Two bosons on a ring with a barrier

Two bosons (ħ = m = 1) move in the continuum on a ring of circumference 4, with −2 ≤ x ≤ 2, in the potential v(x) = χ[−0.5, 0.5], where χ is 1 on its interval and 0 elsewhere. They have the Rydberg-dressed repulsion w(r) = 1/[1 + r⁶] along the chord r = (4/π)|sin(πΔx/4)|. E is the lowest level without flux. What does a flux Φ of half a quantum do?

Bounds, including those on w and one-particle levels, are rounded outwards (lower ones down, upper ones up). Tabulated gaps come from the printed numbers.

The lowest one-particle levels are:
Φ | orbital | free wavenumber | energy to first order in v | certified at least
0 | 1 | 0 | 0 + 0.250 | 0.175
0 | 2, 3 | ±(1/2)π | 1.234 + 0.250 ± 0.159 | 1.315, 1.675
½ | 1, 2 | ±(1/4)π | 0.308 + 0.250 ± 0.225 | 0.330, 0.715
Dropping w gives E ≥ 2 × 0.175 = 0.350, and w ≥ w(4/π) ≥ 0.190 raises that to 0.540.

A preliminary trial state gives E ≤ 0.97. Bazley's inequality w ≥ P[P(w + c)⁻¹P]⁻¹P − c holds for any projection P and shift c > 0. If P keeps the orbital products with energy under the cutoff 0.97 + c, all others stay at or above 0.97, and a finite matrix gives the bound. For the orbitals (1,1) alone, ⟨w⟩ ≈ 0.662 would become 1/0.7817 − 0.7 ≈ 0.579 at c = 0.7. The cutoff 1.67 keeps (1,1) and (1,2), where 1/(w + 0.7) ≈ [[0.782, 0], [0, 0.657]]. From unrounded entries and orbital energies, H becomes [[0.9296, 0], [0, 2.3128]], which gives 0.929. The final trial state's main configurations in the first eight orbitals have these uncertified weights.
orbitals | energy | in that matrix's lowest state | in the final trial state
(1,1) | 2 × 0.175 = 0.350 | 1.0000 | 0.9799
(2,2) | 2 × 1.315 = 2.630 | left out | 0.0105
(1,3) | 0.175 + 1.675 = 1.850 | left out | 0.0056
(3,3) | 2 × 1.675 = 3.350 | left out | 0.0039
all others | – | under 0.0005 | 0.0001

Rayleigh–Ritz gives upper bounds, and gaps are relative to w's effect, 0.618.
c | cutoff | states | lower | upper | gap | time
0.7 | 1.67 | 2 | 0.929 | 1.013 | 14% | 20 ms
3 | 3.97 | 6 | 0.9675 | 0.9687 | 0.19% | 20 ms
10 | 10.97 | 15 | 0.96819 | 0.96837 | 0.029% | 20 ms
30 | 30.97 | 38 | 0.968274 | 0.968289 | 0.0024% | 20 ms
At the fixed cutoff 10.97, c = 0.5 gives 0.966872, c = 5 gives 0.968060, c = 10 gives 0.968197 and c = 11 gives only the omitted states' 10.97 − 11 = −0.03. Altogether 0.968274 ≤ E ≤ 0.968289. Even without w, the enclosures of the orbital energies would leave a gap of 9.8×10⁻⁶.

The same method encloses the other state.
state | bound without w | main orbitals and weight | lower | upper | minus E
lowest level at Φ = ½ | 0.660 | (1,1), 95% | 1.3587830 | 1.3587903 | [0.3904940, 0.3905163]
The flux raises the ground state by between 0.3904940 and 0.3905163.

Other repulsions give:
w | ground state at Φ = 0 | at Φ = ½ | shift
0.1/[1 + r⁶] | [0.41611, 0.41613] | [0.73571, 0.73573] | [0.31958, 0.31962]
0.25/[1 + r⁶] | [0.51317, 0.51319] | [0.84597, 0.84599] | [0.33278, 0.33282]
0.5/[1 + r⁶] | [0.67048, 0.67050] | [1.02438, 1.02440] | [0.35388, 0.35392]
1.5/[1 + r⁶] | [1.24419, 1.24422] | [1.66110, 1.66112] | [0.41688, 0.41693]